Making a bootstrap see the offset charge of a loop of three Josephson junctions

Superconducting islands 1 and 2 and the ground, 0, are joined by the junctions 1–0 (two pairs at a time), 1–2 (two pairs at a time) and 2–0. A junction of the default area, 1, has capacitance C and Josephson energy 1, in units of e²/2C. H = 4(n − g)ᵀc⁻¹(n − g) + V, where c is the capacitance matrix in units of C, nⱼ = −i ∂/∂φⱼ counts Cooper pairs, with no cut-off, the offset charges are g = (0.1, 0), and
  V = −cos φ₂ − cos 2φ₁ − cos(2φ₁ − 2φ₂).
Bound the ground energy E₀.

Bounds, including those on ε and the shift, are rounded outwards (lower ones down, upper ones up). Gaps and percentages come from the printed numbers.

Here c = [2, −1; −1, 2], so the charging energy at g = 0 is (8n₁² + 8n₁n₂ + 8n₂²)/3. With the offsets it is (200n₁² + 200n₁n₂ + 200n₂² − 40n₁ − 20n₂ + 2)/75. With uⱼ = exp(iφⱼ), n − g has the same commutators as n, so squares alone can't prove more than the ground energy at g = 0. But charges are integers, which makes each of these products P nonnegative:
  n₁(n₁ − 1), n₂(n₂ − 1), (n₁ + n₂)(n₁ + n₂ − 1), (n₁ − n₂)(n₁ − n₂ − 1)

The bound that ignores the offset is min ε, where ε is the local energy of any exp F at g = 0. Take
  F = 0.26 cos φ₂ + 0.09 cos 2φ₁ + 0.09 cos(2φ₁ − 2φ₂)
  ∂₁F = −0.18 sin 2φ₁ − 0.18 sin(2φ₁ − 2φ₂)
  ∂₂F = −0.26 sin φ₂ + 0.18 sin(2φ₁ − 2φ₂)
  ε = (−331 − 575 cos φ₂ − 75 cos 2φ₁ + 88 cos 2φ₂ + 117 cos(2φ₁ + φ₂) − 234 cos(2φ₁ − φ₂) + 81 cos 4φ₁ − 75 cos(2φ₁ − 2φ₂) + 117 cos(2φ₁ − 3φ₂) + 81 cos(4φ₁ − 2φ₂) + 81 cos(4φ₁ − 4φ₂))/1875
A sum of squares proves ε ≥ −0.59, so E₀ ≥ −0.59. On the charge states (0, −1), (0, 0), (0, 1), (2, −2), (2, 0),
  H = [2.96, −0.5, 0, 0, 0; −0.5, 2/75, −0.5, −0.5, −0.5; 0, −0.5, 182/75, 0, 0; 0, −0.5, 0, 10.16, 0; 0, −0.5, 0, 0, 722/75],
and the vector (0.16, 1, 0.19, 0.05, 0.05) gives E₀ ≤ −0.197.

Level L imposes ⟨O†O⟩ ≥ 0 on products of up to L of V's exponentials, or up to L − 1 and one charge, and ⟨O†PO⟩ ≥ 0 on products of up to L − 1. The duals are checked exactly. The gap is the distance to the best upper bound, relative to the shift E₀(g) − E₀(0) ≈ 0.0243.

L | free moments | lower bound without P | with P | gap | seconds
1 | 21 | −0.420 | −0.419 | 6.8 | 0.05
2 | 113 | −0.28045 | −0.25762 | 0.11 | 0.8

A trial state with all |nⱼ| ≤ 15 gives E₀ ≤ −0.2549. At g = 0, the last bound without P and a similar trial state put E₀(0) in [−0.28045, −0.27932], so the shift lies in [0.02170, 0.02555].

kept at level 2 (selected cases) | lower bound | part of the full gain
no P | −0.28045 | 0%
only ⟨P⟩ ≥ 0 | −0.27498 | 24.0%
only single islands' P | −0.25824 | 97.3%
only P = n₁(n₁ − 1) | −0.26207 | 80.5%
only P = n₂(n₂ − 1) | −0.28045 | 0%
only P = (n₁ + n₂)(n₁ + n₂ − 1) | −0.26578 | 64.3%
everything | −0.25762 | 100%

The last optimum without P has ⟨n⟩ = g, and its least ⟨P⟩ is ⟨n₁(n₁ − 1)⟩ = −0.049, which no integer charge allows.

As the first offset varies:

g₁ | E₀, from level 2 and a trial state
0 | [−0.2805, −0.2793]
0.2 | [−0.1870, −0.1821]
0.3 | [−0.0709, −0.0617]
0.4 | [0.081, 0.105]